Sturmian bounds for H₅⁴⁺ as a piece of the face-centred cubic lattice

Nuclei 1–5, each of charge 1, are fixed at (0,0,0), (0,0,2), (0,1,1), (1,1,2) and (2,2,2), in units of 1.2/√2. An electron in ℝ³, at distances r₁, …, r₅ from them, has H = −½Δ − 1/r₁ − … − 1/r₅ in atomic units. We enclose its ground energy E.

Bounds are rounded outwards (lower ones down, upper ones up), and the ratios Mv/v up for E's lower bound and down for its upper one. Gaps and percentages of −E come from the printed bounds.

The point group is C₁, and no two sites are equivalent. The table gives the distances Rᵢⱼ, the potential of the other charges Zⱼ, and ⟨H⟩ (rounded up) in each nucleus's own 1s orbital. Distances, overlaps and matrices are shown rounded, but used unrounded.
site | to 1 | to 2 | to 3 | to 4 | to 5 | Σ Zⱼ/Rᵢⱼ | 1s energy
1 | 0 | 1.70 | 1.2 | 2.08 | 2.94 | 2.24 | −2.49
2 | 1.70 | 0 | 1.2 | 1.2 | 2.4 | 2.67 | −2.77
3 | 1.2 | 1.2 | 0 | 1.2 | 2.08 | 2.98 | −2.95
4 | 2.08 | 1.2 | 1.2 | 0 | 1.2 | 2.98 | −2.95
5 | 2.94 | 2.4 | 2.08 | 1.2 | 0 | 2.07 | −2.36
Site 3 gives E ≤ −2.95, and merging all 5 units of charge gives E ≥ −12.5.

In the inner product of −½Δ + k²/2, k/rᵢ = Σₙ Pᵢₙ/n, where Pᵢₙ projects on the n² Sturmians of shell n about site i (hydrogen orbitals, all with exponent k). So H ≥ −k²/2 exactly when K = Σ ZᵢPᵢₙ/n is at most k (Birman–Schwinger). Past shell N, replacing 1/n by 1/(N+1) raises K and gives a lower bound on E, while replacing it by 0 gives an upper bound. As Σₙ Pᵢₙ = 1, either leaves a finite matrix.

For N = 1, K ≤ 2.5 + ½Σ ZᵢPᵢ₁, and that sum's nonzero eigenvalues are those of Mᵢⱼ = S(Rᵢⱼ)Zⱼ, with the overlap S(R) = (1+kR)e^(−kR). For a positive v, the top one lies between the least and greatest (Mv)ᵢ/vᵢ (Collatz–Wielandt). At k = 3.2, S(1.2) = 0.104, S(1.70) = 0.028, S(2.08) = 0.0099, S(2.4) = 0.0040 and S(2.94) = 0.00086. Here are M and a v:
M | 1 | 2 | 3 | 4 | 5 | v | Mv/v
1 | 1 | 0.028 | 0.104 | 0.010 | 0.001 | 1 | 1.143
2 | 0.028 | 1 | 0.104 | 0.104 | 0.004 | 1 | 1.241
3 | 0.104 | 0.104 | 1 | 0.104 | 0.010 | 1 | 1.322
4 | 0.010 | 0.104 | 0.104 | 1 | 0.104 | 1 | 1.322
5 | 0.001 | 0.004 | 0.010 | 0.104 | 1 | 1 | 1.119
So K ≤ 2.5 + 1.322/2 ≤ 3.2, and E ≥ −5.12.
For the upper bound, K ≥ Σ ZᵢPᵢ₁. At k = 1.87, S(1.2) = 0.344, S(1.70) = 0.175, S(2.08) = 0.100, S(2.4) = 0.062 and S(2.94) = 0.027. Here are M and a v:
M | 1 | 2 | 3 | 4 | 5 | v | Mv/v
1 | 1 | 0.175 | 0.344 | 0.100 | 0.027 | 5 | 1.976
2 | 0.175 | 1 | 0.344 | 0.344 | 0.062 | 7 | 1.946
3 | 0.344 | 0.344 | 1 | 0.344 | 0.100 | 8 | 1.910
4 | 0.100 | 0.344 | 0.344 | 1 | 0.344 | 8 | 1.879
5 | 0.027 | 0.062 | 0.100 | 0.344 | 1 | 4 | 2.029
So K reaches 1.879 ≥ 1.87, and E ≤ −1.74845.

More shells, with k tuned, give these bounds in interval arithmetic.
N | functions | tail 5/(N+1) | lower | upper | gap/(−E) | time
1 | 5 | 5/2 | −4.92 | −1.80 | 88% | 20 ms
2 | 25 | 5/3 | −3.80 | −2.73 | 30% | 20 ms
3 | 70 | 5/4 | −3.61 | −3.26 | 9.9% | 20 ms
4 | 150 | 1 | −3.57 | −3.46 | 3.1% | 30 ms
6 | 455 | 5/7 | −3.554 | −3.531 | 0.65% | 0.1 s
8 | 1020 | 5/9 | −3.5493 | −3.5397 | 0.27% | 0.8 s
10 | 1925 | 5/11 | −3.5478 | −3.5423 | 0.16% | 3.1 s
From N = 6 to 10 the gap falls like N^−2.8. The upper bound passes site 3's −2.95 by N = 3. An uncertified Ritz calculation in 251 Gaussians gives −3.5457.

A cut only misprices the weight beyond it. Here, uncertified, are the N = 10 trial state's weights ⟨Pᵢₙ⟩ in percent, the Gaussians' ⟨1/rᵢ⟩ = −∂E/∂Zᵢ, and the same derivative of the N = 2 lower bound.
site | n=1 | 2 | 3 | 4 | 5 | n>5 | ⟨1/rᵢ⟩ | at N=2
1 | 9.3 | 26.2 | 36.8 | 19.4 | 4.3 | 4.0 | 0.715 | 0.889
2 | 28.2 | 42.5 | 23.9 | 2.8 | 1.2 | 1.4 | 1.02 | 1.19
3 | 42.4 | 40.7 | 13.3 | 1.9 | 0.7 | 1.0 | 1.19 | 1.35
4 | 38.9 | 38.5 | 18.0 | 2.6 | 0.8 | 1.2 | 1.14 | 1.28
5 | 4.6 | 16.4 | 32.5 | 28.8 | 11.1 | 6.6 | 0.594 | 0.779
So ⟨−½Δ⟩ ≈ −3.546 + 0.715 + 1.02 + 1.19 + 1.14 + 0.594 ≈ 1.1. Cutting only some sites from 6 shells to 2 drops the lower bound from −3.554 to −3.659 for {5} (3.0% of −E), −3.615 for {1} (1.7%), −3.569 for {2} (0.42%), −3.566 for {4} (0.34%) and −3.564 for {3} (0.28%).

Changing the charge of {3}, at N = 6:
charge | E
0.25 | [−2.780, −2.759]
0.5 | [−3.015, −2.995]
0.75 | [−3.271, −3.250]
1 | [−3.554, −3.531]
1.25 | [−3.871, −3.841]
1.5 | [−4.231, −4.188]
E is concave in it, with slope −⟨1/r₃⟩. So the chords from 1 to 0.75 and 1.25 prove 1.0 ≤ ⟨1/r₃⟩ ≤ 1.36.